A gap from dropping squares of the density: 6 electrons in 5 orbitals of oxirene

Oxirene (C₂H₂O, SMILES C1=CO1, with its heavy atoms numbered from the left). It lies in the yz plane. Bond lengths in Å: C1–C2 1.27; C2–O, C1–O 1.47. We keep 6 electrons in 5 delocalized RHF/cc-pVDZ orbitals, named by their main parts, and freeze the other 16. Filled in the mean field: 1 = σ(C1–C2–O), 2 = sp(C1) − sp(C2) − py(O), 3 = px(O). Empty: 4 = σ*(C1–O) + σ*(C2–O), 5 = σ*(C1–O) − σ*(C2–O).
H = Σ h_pq E_pq + ½ Σ (pq|rs) (E_pq E_rs − δ_qr E_ps), where E_pq = a†_p↑ a_q↑ + a†_p↓ a_q↓. It is defined by these rounded integrals, in millihartree, with h_pq = h_qp and (pq|rs) = (qp|rs) = (rs|pq). Any others are small, and are set to zero.
h11 = −4015, h22 = −3498, h33 = −3644, h44 = −2867, h55 = −2449, h14 = 712, h25 = 503
(11|11) = 726, (11|22) = 598, (11|33) = 602, (11|44) = 629, (11|55) = 569, (22|22) = 625, (22|33) = 621, (22|44) = 553, (22|55) = 530, (33|33) = 790, (33|44) = 577, (33|55) = 500, (44|44) = 591, (44|55) = 531, (55|55) = 555
(12|12) = 89, (13|13) = 47, (14|14) = 157, (15|15) = 64, (23|23) = 30, (24|24) = 39, (25|25) = 128, (34|34) = 32, (35|35) = 13, (45|45) = 88
(11|14) = −117, (11|25) = −29, (22|14) = −123, (22|25) = −110, (33|14) = −189, (33|25) = −157, (44|14) = −116, (44|25) = −49, (55|14) = −21, (55|25) = −8
(12|15) = 39, (12|24) = 3, (12|45) = 72, (13|34) = −33, (14|25) = 109, (15|24) = 41, (15|45) = 59, (23|35) = −17, (24|45) = 24

The aim is a proved window on the lowest singlet level of one symmetry, with a gap that comes from an operator below H whose levels can be written down. The exact low levels and their states were computed first, by diagonalization. No proof relies on them, but they were used to pose the problem, and help to choose the symmetry, where to start, which bounds to try or keep and when to stop. A ket such as |2u20d⟩ is the normalized, spin-adapted configuration with those occupations n1, n2, …, where u and d are single electrons that raise and lower the running spin by ½ (Condon–Shortley phases, creators in orbital order). Numbers are shown rounded, so 0.00 need not be exactly zero, and bounds are rounded outwards. Any number whose inputs aren't all shown comes from unrounded values, and a list of the lowest or largest may stop within a tie.

Setting up
Every term of H conserves the parity of n3 and of n2 + n5. E₁ ≤ E₂ ≤ … are the levels of H on the 18 singlet configurations of 6 electrons with n3 even and n2 + n5 even.
Measure energies from ⟨22200|H|22200⟩ = 2h11 + 2h22 + 2h33 + (11|11) + (22|22) + (33|33) + 4(11|22) + 4(11|33) + 4(22|33) − 2(12|12) − 2(13|13) − 2(23|23) = −2·4015 − 2·3498 − 2·3644 + 726 + 625 + 790 + 4·598 + 4·602 + 4·621 − 2·89 − 2·47 − 2·30 = −13221. The mean field of |22200⟩, F_pq = h_pq + Σ_r n_r [(pq|rr) − ½(pr|rq)], has F11 = −1025, F22 = −554, F33 = −485, F44 = 423 and F55 = 544, with the rest at most 1 in size.
The lowest diagonal energies:
  |22200⟩ at 0
  ⟨2u20d|H|2u20d⟩ = F55 − F22 − (22|55) + 2(25|25) = 544 + 554 − 530 + 2·128 = 824
  ⟨22020|H|22020⟩ = 2F44 − 2F33 + (33|33) + (44|44) − 4(33|44) + 2(34|34) = 2·423 + 2·485 + 790 + 591 − 4·577 + 2·32 = 953
  ⟨20220|H|20220⟩ = 2F44 − 2F22 + (22|22) + (44|44) − 4(22|44) + 2(24|24) = 2·423 + 2·554 + 625 + 591 − 4·553 + 2·39 = 1036
  |u22d0⟩ at 1133, |22002⟩ at 1429

A trial state for E₁
Let ψ be the normalized lowest state in a trial space of selected configurations, with the mean μ (an upper bound), the residual r = (H − μ)ψ and the variance σ² = |r|². Select |22200⟩. Then μ = 0.0 and σ² = 84200. Adding a configuration f, with residual r and Δ = H_ff − μ, should lower μ by the second-order gain √(Δ²/4 + r²) − Δ/2 ≈ r²/Δ. Each addition cancels its share of σ², but brings new residuals.
Candidates to add:
  |20220⟩: r = 39, Δ = 1036, gain 1.5, share 2%
  |20202⟩: r = 128, Δ = 1512, gain 11, share 19%
  |uu2dd⟩: r = −118, Δ = 1799, gain 7.7, share 16.5%
  |ud2ud⟩: r = −150, Δ = 1765, gain 13, share 27%
  |02220⟩: r = 157, Δ = 2011, gain 12, share 29%
  |02202⟩: r = 64, Δ = 2271, gain 1.8, share 5%
Add all but |20220⟩ and |02202⟩, the best four of these for μ. Then μ = −39.0 and σ² = 8840. If the first level is E and the second is at least β > μ, then ⟨(H − E)(H − β)⟩ ≥ 0 gives Temple's bound E ≥ μ − σ²/(β − μ), whose last term is the loss.

Dropping every square
For any occupations ν, put ρ_pp = n_p − ν_p and, for p < q, ρ_pq = E_pq + E_qp. With a and b running over these pairs, H = c + Σ u_a ρ_a + W, where W = ½ Σ (a|b) ρ_a ρ_b and u_pq = h_pq + Σ_r [ν_r (pq|rr) − ½(pr|rq)]. Any part of W with a positive definite matrix is a sum of squares and can be dropped, as in Onsager's argument.
Take ν from |22200⟩, so that u_pq = F_pq + ½ Σ_r (ν_r − 1)(pr|rq):
  u11 = −1025 + ½(726 + 89 + 47 − 157 − 64) = −704.5
  u22 = −554 + ½(89 + 625 + 30 − 39 − 128) = −265.5
  u33 = −485 + ½(47 + 30 + 790 − 32 − 13) = −74
  u44 = 423 + ½(157 + 39 + 32 − 591 − 88) = 197.5
  u55 = 544 + ½(64 + 128 + 13 − 88 − 555) = 325
  u14 = 1 + ½(−117 + 3 − 33 + 116 − 59) = −44
  u25 = −1 + ½(39 − 110 − 17 − 24 + 8) = −53
There W has the mean ½ Σ (pq|pq)⟨ρ_pq²⟩ = 157 + 64 + 39 + 128 + 32 + 13 = 433, so c = −433. The matrix (a|b) is positive definite, by an exact check, so W ≥ 0. That leaves the one-electron operator 1655 + Σ u_pq E_pq. Rotating the orbitals within each symmetry to diagonalize u turns its diagonal into −706.6, −270.2, −74.0, 199.6 and 329.7. The lowest fillings in this sector:
  22200, one singlet: 1655 − 2·706.64 − 2·270.2 − 2·74.0 = −446.7
  22020, one singlet: −446.7 + 2·74.0 + 2·199.64 = 100.6
  21201, one singlet: −446.7 + 270.2 + 329.7 = 153.2
So E₁ ≥ −447 and E₂ ≥ 100. With β = 100, E₁ ≥ −39.0 − 8840/139 = −103.

Keeping the Coulomb terms
For a diagonal bound, keep back C = ½κ Σ (pp|qq) ρ_pp ρ_qq − ½η Σ ρ_pp² from W, and borrow ½ε ρ_pq² for each p < q, with ε large enough that the rest is positive definite given Σ ρ_pp = 0. Since ρ_pq is at most m = 2 − |n_p + n_q − 2| in size, H is at least the diagonal B = c + Σ u_pp ρ_pp + C − Σ |u_pq| m − ½ε Σ m². Scan 21 pairs of κ and η. With β for level 2 of B, these rows have the best pair and some others:
  κ = 0 and η = 0: ε = 0, β = −36.5
  κ = 0.5 and η = 0: ε = 163.5, β = −1731
  κ = 0.8 and η = 0: ε = 786.5, β = −10068
  κ = 1 and η = 5: ε = 5198, β = −71820
  κ = 1 and η = 10: ε = 2473.5, β = −33687
  κ = 1 and η = 20: ε = 1111.5, β = −14639
  κ = 1 and η = 40: ε = 431, β = −5152
With κ = 0 and η = 0, an exact check allows ε = 0, and B is lowest in this sector for these occupations:
  22200, one singlet: −433 + 0 + 0 − 194 + 0 = −627
  21201, one singlet: −433 + 590.5 + 0 − 194 + 0 = −36.5
  22020, one singlet: −433 + 543 + 0 − 106 + 0 = 4
So E₁ ≥ −627 and E₂ ≥ −37. With β = −37, E₁ ≥ −39.0424 − 8844/2.0424 = −4370.
Keeping squares within bonds was also tried, and gives β = −123 (computed), so it isn't used. Treating the lowest few configurations exactly was also tried, and gives β = 443 in the best try (computed), but the simpler bounds above are kept.

Improving the trial state for E₁
Candidates to add:
  |22020⟩: r = 0.990·32 − 0.073·47 = 28.2, Δ = 992, gain 0.80, share 9%
  |2u20d⟩: r = −0.079·143 − 0.082·112 − 0.041·58 − 0.990·1.4 = −24.2, Δ = 863, gain 0.68, share 7%
  |20220⟩: r = 0.990·39 + 0.082·103 − 0.079·88 − 0.073·89 + … = 36, Δ = 1075, gain 1.2, share 15%
  |u02d2⟩: r = −0.079·211 − 0.082·78 − 0.041·99 = −27, Δ = 2624, gain 0.28, share 8%
  |02202⟩: r = 0.990·64 + 0.082·103 − 0.079·89 − 0.073·88 + … = 61, Δ = 2310, gain 1.6, share 42%
  |00222⟩: r = −0.079·157 − 0.082·150 − 0.073·128 − 0.041·118 = −39, Δ = 3442, gain 0.44, share 17%
Add all but |22020⟩ and |u02d2⟩, the best four of these for the window. Then μ = −43.2 and σ² = 1180. So E₁ ≥ −43.17 − 1180/143 = −51.5. Choosing by gain gives μ = −43.4, σ² = 2390, E₁ ≥ −60.1. Choosing by share gives μ = −43.2, σ² = 1240, E₁ ≥ −51.9. From here, aim for a window of at most 5 on E₁.
The largest |r| are 27 on |22020⟩, 17 on |u02d2⟩ and 9.9 on |22002⟩. This step's goal is to bring the window on E₁ below 4.6. Of the cuts on |r| that were tried (20 and 10), take the highest that meets the goal. Add all above 20, which takes the trial space from nine to 10 configurations. Then μ = −43.91 and σ² = 502. So E₁ ≥ −43.909 − 502/144 = −47.40.

Result
So E₁ lies in [−47.4, −43.9], a window of 3.5. Diagonalization gives E₁ = −44.140 and E₂ = 709 (computed).
Temple's loss with each β, for the states with σ² = 8840 and 502:
  no squares kept, β = 100: 64 and 3.5
  Coulomb terms, β = −37: 4300 and 73
  the exact E₂, β = 709: 12 and 0.67

A second case: one C=C bond of oxirene with its C1–O bond stretched to 1.90 Å

Oxirene (C₂H₂O, SMILES C1=CO1, with its heavy atoms numbered from the left), with its C1–O bond stretched from 1.46 to 1.90 Å. Bond lengths in Å: C1–C2 1.30. We keep 4 electrons in 4 localized RHF/6-31G orbitals, and freeze the other 18. Filled in the mean field: 1 = σ(C1–C2), 2 = π(C1–C2). Empty: 3 = π*(C1–C2), 4 = σ*(C1–C2).
Now H has these integrals:
h11 = −2695, h22 = −1902, h33 = −1521, h44 = −1365, h12 = 1, h13 = −12, h14 = −76, h23 = −58, h24 = 20, h34 = −2
(11|11) = 747, (11|22) = 523, (11|33) = 498, (11|44) = 678, (22|22) = 487, (22|33) = 440, (22|44) = 501, (33|33) = 500, (33|44) = 515, (44|44) = 670
(12|12) = 68, (13|13) = 24, (14|14) = 145, (23|23) = 118, (24|24) = 29, (34|34) = 38
(11|12) = 6, (11|13) = 6, (11|14) = 12, (11|23) = 5, (11|24) = −10, (11|34) = 2, (22|12) = −8, (22|13) = −3, (22|14) = 39, (22|23) = 48, (22|24) = −8, (22|34) = 1, (33|12) = 5, (33|14) = −44, (33|23) = −51, (33|24) = −6, (33|34) = −2, (44|12) = 6, (44|13) = 5, (44|14) = −13, (44|23) = −14, (44|24) = −8
(12|14) = −8, (12|23) = −13, (12|24) = 14, (12|34) = 43, (13|14) = 1, (13|24) = 23, (13|34) = −10, (14|23) = 98, (14|24) = 4, (14|34) = 5, (23|24) = 3, (23|34) = 2, (24|34) = 1

The aim is a proved window on the lowest singlet level, with a gap that comes from an operator below H whose levels can be written down. Again the exact levels and states were used to pose the problem, and help to choose where to start, which bounds to try or keep and when to stop.

Setting up
E₁ ≤ E₂ ≤ … are the levels of H on the 20 singlet configurations of 4 electrons.
Measure energies from ⟨2200|H|2200⟩ = 2h11 + 2h22 + (11|11) + (22|22) + 4(11|22) − 2(12|12) = −2·2695 − 2·1902 + 747 + 487 + 4·523 − 2·68 = −6004. The mean field of |2200⟩ has F11 = −970, F22 = −437, F33 = 213 and F44 = 819, with the rest at most 1 in size.
The lowest diagonal energies:
  |2200⟩ at 0
  ⟨2ud0|H|2ud0⟩ = F33 − F22 − (22|33) + 2(23|23) = 213 + 437 − 440 + 2·118 = 446 (π → π*)
  ⟨u2d0|H|u2d0⟩ = F33 − F11 − (11|33) + 2(13|13) = 213 + 970 − 498 + 2·24 = 733 (σ → π*)
  ⟨2020|H|2020⟩ = 2F33 − 2F22 + (22|22) + (33|33) − 4(22|33) + 2(23|23) = 2·213 + 2·437 + 487 + 500 − 4·440 + 2·118 = 763 (π² → π*²)
  |2u0d⟩ at 813

A trial state for E₁
Select |2200⟩. Then μ = 0.0 and σ² = 67900.
Candidates to add:
  |2020⟩: r = 118, Δ = 763, gain 18, share 20.5%
  |uudd⟩ (σ π → π* σ*): r = 130, Δ = 1728, gain 9.7, share 25%
  |udud⟩: r = −121, Δ = 1624, gain 9.0, share 22%
  |0202⟩ (σ² → σ*²): r = 145, Δ = 2573, gain 8.1, share 31%
Add |2020⟩, |udud⟩ and |0202⟩, the best three of these for μ. Then μ = −34.0 and σ² = 10800. Choosing by gain gives μ = −31.1, σ² = 22900. Choosing by share gives μ = −23.6, σ² = 14200.

Dropping every square
Take ν from |2200⟩, so that u_pq = F_pq + ½ Σ_r (ν_r − 1)(pr|rq):
  u11 = −970 + ½(747 + 68 − 24 − 145) = −647
  u22 = −437 + ½(68 + 487 − 118 − 29) = −233
  u33 = 213 + ½(24 + 118 − 500 − 38) = 15
  u44 = 819 + ½(145 + 29 − 38 − 670) = 552
  u14 = 0 + ½(12 + 14 + 10 + 13) = 24.5
  u23 = 0 + ½(48 + 51 − 1) = 49
  u12 = −4, u13 = −5, u24 = −5, u34 = 3
There W has the mean ½ Σ (pq|pq)⟨ρ_pq²⟩ = 24 + 145 + 118 + 29 = 316, so c = −316. The matrix (a|b) is positive definite, by an exact check, so W ≥ 0. That leaves the one-electron operator 1444 + Σ u_pq E_pq. Rotating the orbitals to diagonalize u turns its diagonal into −647.6, −242.3, 24.4 and 552.5. The lowest fillings in this sector:
  2200, one singlet: 1444 − 2·647.6 − 2·242.3 = −335.8
  2110, one singlet: −335.8 + 242.3 + 24.4 = −69.1
  2020, one singlet: −335.8 + 2·242.3 + 2·24.4 = 197.6
So E₁ ≥ −336 and E₂ ≥ −70. With β = −70, which isn't above μ, there's no bound yet.

Keeping squares within bonds
To keep more, split the orbitals into pieces, and keep back from W some squares within single pieces. Borrow ½ε ρ_pq² for each pair across pieces, with ε the least whole number that makes the rest positive definite given Σ ρ_pp = 0. For such a pair u ρ_pq − ½ε ρ_pq² ≥ −(|u| + ε) m, where m can be n_p + n_q, 2 or 4 − n_p − n_q, and we take these for ν_p + ν_q below, at and above 2. What remains is a sum of independent pieces, whose levels add.
The pieces are (1,4) and (2,3). With nothing kept, ε = 0 and level 2 is β = −96, with the second singlet of (2,3). Each round scans a grid of multiples for each square, and a grid of changes to all of them at once. Each row is the best of one scan.
Changing these multiples of squares, with any others as they were (a negative one is borrowed):
  30(ρ14 − 0.1(ρ44 − ρ11))²: ε = 0, β = −37
  20(ρ23 − 0.4(ρ33 − ρ22))²: ε = 0, β = 4
  −100(ρ11 + ρ44)²: ε = 0, β = −96
  15(ρ14 − 0.1(ρ44 − ρ11))², 15(ρ23 − 0.4(ρ33 − ρ22))² and −50(ρ11 + ρ44)²: ε = 0, β = 11
Keep 15(ρ14 − 0.1(ρ44 − ρ11))², 15(ρ23 − 0.4(ρ33 − ρ22))² and −50(ρ11 + ρ44)². Level 2 then has the second singlet of (2,3). Another round finds nothing worth keeping.
Keeping 15(ρ14 − 0.1(ρ44 − ρ11))² + 15(ρ23 − 0.4(ρ33 − ρ22))² − 50(ρ11 + ρ44)², an exact check allows ε = 0. The pairs across pieces take c to −336 and the u_pp to −643, −229, 12 and 549. Each piece's levels, for 0, 1, 2, … electrons:
  (1,4): 1087; 608, 1802; singlets 29, 1253, 2417 and triplet 1193; 514, 1708; 899
  (2,3): 468; 244, 509; singlets 19, 318, 554 and triplet 251; 27, 292; 34
The lowest sums that can be a singlet:
  nothing excited: −336 + 28.88 + 19.26 = −287.9
  the second singlet of (2,3): −336 + 28.9 + 317.7 = 10.6
  the third singlet of (2,3): −336 + 28.9 + 554 = 246.9
So E₁ ≥ −288 and E₂ ≥ 10. With β = 10, E₁ ≥ −34.0 − 10800/44.0 = −280.

Keeping the Coulomb terms
Scan 21 pairs of κ and η. With β for level 2 of B, these rows have the best pair and some others:
  κ = 0 and η = 0: ε = 0, β = −232
  κ = 0.5 and η = 5: ε = 55.5, β = −543
  κ = 0.5 and η = 10: ε = 22.5, β = −350
  κ = 0.5 and η = 20: ε = 0, β = −225
  κ = 0.5 and η = 40: ε = 0, β = −245
  κ = 0.5 and η = 80: ε = 0, β = −285
  κ = 0.8 and η = 20: ε = 63, β = −587
  κ = 1 and η = 20: ε = 221.5, β = −1625
With κ = 0.5 and η = 20, an exact check allows ε = 0, and B is lowest in this sector for these occupations:
  2200, one singlet: −316 + 0 + 0 − 167 + 0 = −483
  2110, one singlet: −316 + 248 + 6.75 − 164 + 0 = −225.25
  2020, one singlet: −316 + 496 + 27 − 161 + 0 = 46
So E₁ ≥ −483 and E₂ ≥ −226. With β = −226, which isn't above μ, there's no bound yet.

Giving the squares back to the lowest configurations
On |2200⟩, |2ud0⟩ and |2020⟩, B is −483, −225 and 46, whereas H_ff is 0, 446 and 763. On the rest, B ≥ 288. Of six such sets of lowest configurations that were tried, this one best combines a wide gap with a small matrix.
Let i and j run over a model space, and on the span of the other configurations let H be at least a diagonal matrix with entries b_f > e. Completing the square in their amplitudes folds them into the effective Hamiltonian M_ij = H_ij − Σ_f H_if H_fj/(b_f − e) (Löwdin's partitioning). As H − e has no more negative eigenvalues than M − e, and M falls as e rises, level k is at least the lesser of e and M's k-th eigenvalue.
Fold into |2200⟩, |2ud0⟩ and |2020⟩, with b_f = B_f and e = 285. This e is a round value near the best one, which was found numerically. The largest terms:
  |u2d0⟩: couplings 1.4, −4, 18; H_ff = 733, b_f − e = 3.25
  |u20d⟩: couplings 0, 153, 0; H_ff = 1401, b_f − e = 429
  |uudd⟩: couplings 130, −72, 170; H_ff = 1728, b_f − e = 686.5
  |udud⟩: couplings −121, 76, −12; H_ff = 1624, b_f − e = 686.5
  |u02d⟩: couplings 0, 173, −201; H_ff = 2189, b_f − e = 991
Then:
  M11 = 0 − 130²/686.5 − 121²/686.5 − 145²/1617 − … = −61
  M22 = 446 − 153²/429 − 173²/991 − 145²/1908 − … = 328
  M33 = 763 − 18²/3.25 − 170²/686.5 − 201²/991 − … = 558
  M23 = −140 + 173·201/991 + 4·18/3.25 + 72·170/686.5 + … = −62
  M13 = 118 − 130·170/686.5 − 1.4·18/3.25 − 121·12/686.5 + … = 73
M's lower triangle:
  |2200⟩: −61
  |2ud0⟩: 29, 328
  |2020⟩: 73, −62, 558
Its eigenvalues are −73, 318 and 580. So E₂ ≥ 285. With β = 285, E₁ ≥ −34.0 − 10800/319 = −67.9.

Improving the trial state for E₁
Candidates to add:
  |2ud0⟩: r = 0.145·140 + 0.070·76 = 26, Δ = 480, gain 1.4, share 6%
  |uudd⟩: r = 0.985·130 − 0.145·170 − 0.070·182 − 0.054·170 = 81, Δ = 1762, gain 3.7, share 61%
  |u02d⟩ (σ π² → π*² σ*): r = 0.145·201 + 0.070·85 = 35, Δ = 2223, gain 0.55, share 11%
  |0022⟩ (σ² π² → π*² σ*²): r = −0.145·145 − 0.070·121 − 0.054·118 = −36, Δ = 3420, gain 0.38, share 12%
Add |uudd⟩, |u02d⟩ and |0022⟩, the best three of these for the window. Then μ = −39.0 and σ² = 1810. So E₁ ≥ −39.03 − 1810/324 = −44.7. Choosing by gain gives μ = −40.0, σ² = 2580, E₁ ≥ −48.0. From here, aim for a window of at most 1 on E₁.
The largest |r| are 26 on |2002⟩, 25 on |2ud0⟩ and 18 on |0220⟩. This step's goal is to bring the window on E₁ below 0.92. Of the cuts on |r| that were tried (20 and 10), take the highest that meets the goal. Add all above 10, which takes the trial space from seven to 10 configurations. Then μ = −41.00 and σ² = 138. So E₁ ≥ −41.00 − 138/326 = −41.43.

Result
So E₁ lies in [−41.43, −41], a window of 0.43. Diagonalization gives E₁ = −41.094 and E₂ = 364 (computed).
Temple's loss with each β, for the states with σ² = 10800 and 138:
  no squares kept, β = −70: no bound
  squares within bonds, β = 10: 250 and 2.7
  Coulomb terms, β = −226: no bound
  folding, β = 285: 34 and 0.42
  the exact E₂, β = 364: 27 and 0.34